Periodic minorants for the fluxonium potential 4φ² + 16 cos φ − 8 cos 2φ

A Josephson junction shunted by an inductor, at half a flux quantum, has H = 4n² + V in units of its charging energy, with V = 4φ² + 16 cos φ − 8 cos 2φ. Here n = −i d/dφ, and φ runs over the whole line. Bound the two lowest levels, E₀ and E₁.

Bounds, including those on π² and E₁ − E₀, are rounded outwards (lower ones down, upper ones up). Gaps come from the printed numbers.

Replacing the cosines by −24 leaves an oscillator of frequency 8, so E₀ ≥ −20.00 and E₁ ≥ −12.00. To do better, take a whole number M, put z = cos(φ/M), and keep the first J of the positive terms in φ² = M²[2(1 − z) + (1/3)(1 − z)² + (4/45)(1 − z)³ + …], for |φ| ≤ πM. Neumann cuts at ±πM only lower the levels, so in each parity the lesser of the inner level and the least V outside is a lower bound. With M = 2, V > 132.8 outside, as π² > 9.8, and J = 1 gives V ≥ −64z⁴ + 96z² − 32z + 8 inside. The inner problem's lowest even and odd states ψ have the sign of a factor G, so μₜ = ∫zᵗGψ dφ are moments of a positive measure (Handy and Bessis). Write (H − E)Gh(z) = GR, with primes for d/dz. Then ∫GRψ dφ = 0 is their recursion.
For E₀, with G = 1 and μ₀ = 1:
  R = (z² − 1)h″ + zh′ + (−64z⁴ + 96z² − 32z + 8 − E)h
  −64μₜ₊₄ + 96μₜ₊₂ − 32μₜ₊₁ + [(t² + 8) − E]μₜ − t(t − 1)μₜ₋₂ = 0
  μ₄ = (8 − E − 32μ₁ + 96μ₂)/64
  μ₅ = (9μ₁ − Eμ₁ − 32μ₂ + 96μ₃)/64
  μ₆ = (20 − 3E − 96μ₁ + 312μ₂ − 2Eμ₂ − 64μ₃)/128
At E = 12.1,
  h = z⁸ − 1.4z⁷ − 0.9z⁶ + 1.88z⁵ + 0.7z⁴ − 1.19z³ − 0.42z² + 0.372z + 0.1924
  h′ = 8z⁷ − 9.8z⁶ − 5.4z⁵ + 9.4z⁴ + 2.8z³ − 3.57z² − 0.84z + 0.372
  h″ = 56z⁶ − 58.8z⁵ − 27z⁴ + 37.6z³ + 8.4z² − 7.14z − 0.84
  R = −64z¹² + 89.6z¹¹ + 153.6z¹⁰ − 286.72z⁹ − 26.5z⁸ + 222.58z⁷ − 50.79z⁶ − 62.356z⁵ + 20.7764z⁴ + 5.721z³ − 1.7916z² − 0.17z + 0.05116
R is positive for −1 < z < 1. As h > 0 too, the local energy E + R/h exceeds E, and E₀ > 12.1 (Barta).
For E₁, with G = sin(φ/4) and μ₀ = 1:
  R = (z² − 1)h″ + (2z + 1)h′ + (−64z⁴ + 96z² − 32z + 8.25 − E)h
  −64μₜ₊₄ + 96μₜ₊₂ − 32μₜ₊₁ + [0.25(4t² + 4t + 33) − E]μₜ + tμₜ₋₁ − t(t − 1)μₜ₋₂ = 0
  μ₄ = (33 − 4E − 128μ₁ + 384μ₂)/256
  μ₅ = (4 + 41μ₁ − 4Eμ₁ − 128μ₂ + 384μ₃)/256
  μ₆ = (83 − 12E − 368μ₁ + 1266μ₂ − 8Eμ₂ − 256μ₃)/512
At E = 12.6,
  h = z⁸ − 4z⁷ + 7.5z⁵ + 0.4z⁴ − 5.8z³ − 1.03z² + 2.2z + 0.922
  h′ = 8z⁷ − 28z⁶ + 37.5z⁴ + 1.6z³ − 17.4z² − 2.06z + 2.2
  h″ = 56z⁶ − 168z⁵ + 150z³ + 4.8z² − 34.8z − 2.06
  R = −64z¹² + 256z¹¹ + 96z¹⁰ − 896z⁹ + 170.05z⁸ + 892.6z⁷ − 219.68z⁶ − 350.025z⁵ + 71.472z⁴ + 51.39z³ − 5.7875z² − 1.934z + 0.2493
R is positive for −1 < z < 1, with minimum 0.011 at z ≈ 0.155. Also h > 0, so E₁ > 12.6.

The table has the best bounds found for other M and J too, each with an exactly checked h. Diagonalization guides the choice of M, E and the highest moment, and the times leave out the lower orders run first. The gap is from E₀'s lower bound to its best upper bound, which is given below, relative to E₁ − E₀ ≈ 3.31.

M | J | highest moment in either parity | E₀ ≥ | E₁ ≥ | gap | seconds
2 | 1 | 16 | 12.23 | 12.9 | 0.29 | 0.3
2 | 2 | 20 | 13.104 | 15.77 | 0.024 | 0.3
3 | 1 | 24 | 12.96 | 15.0 | 0.067 | 0.6
3 | 3 | 32 | 13.1809 | 16.470 | 5.6×10⁻⁴ | 1
4 | 4 | 40 | 13.182718 | 16.49052 | 1.0×10⁻⁵ | 3
5 | 8 | 48 | 13.18275098 | 16.49092480 | 3.3×10⁻⁸ | 7

For M = 3 and J = 3 the potential is −256z⁶ + 384z⁴ + 60.8z³ − 122.4z² − 153.6z + 95.2. Moments up to z⁸, z¹², z¹⁶, z²⁰, z²⁴ and z³² give E₀ ≥ 8.9, 12.45, 13.088, 13.171, 13.1805 and 13.1809.

From above, a Gaussian of variance v, and φ times it, have the energies
  1/v + 4v + 16 exp(−0.5v) − 8 exp(−2v)
  3/v + 12v + 16(1 − v) exp(−0.5v) − 8(1 − 4v) exp(−2v)

oscillator states of each parity | v | E₀ ≤ | E₁ ≤
1 | 0.5 | 13.52 | 21.18
4 | 0.5 | 13.1892 | 16.61
12 | 0.3 | 13.18275109 | 16.49092513
45 | 0.2 | 13.18275109 | 16.49092509

So the best bounds put the transition energy E₁ − E₀ in [3.30817371, 3.30817411].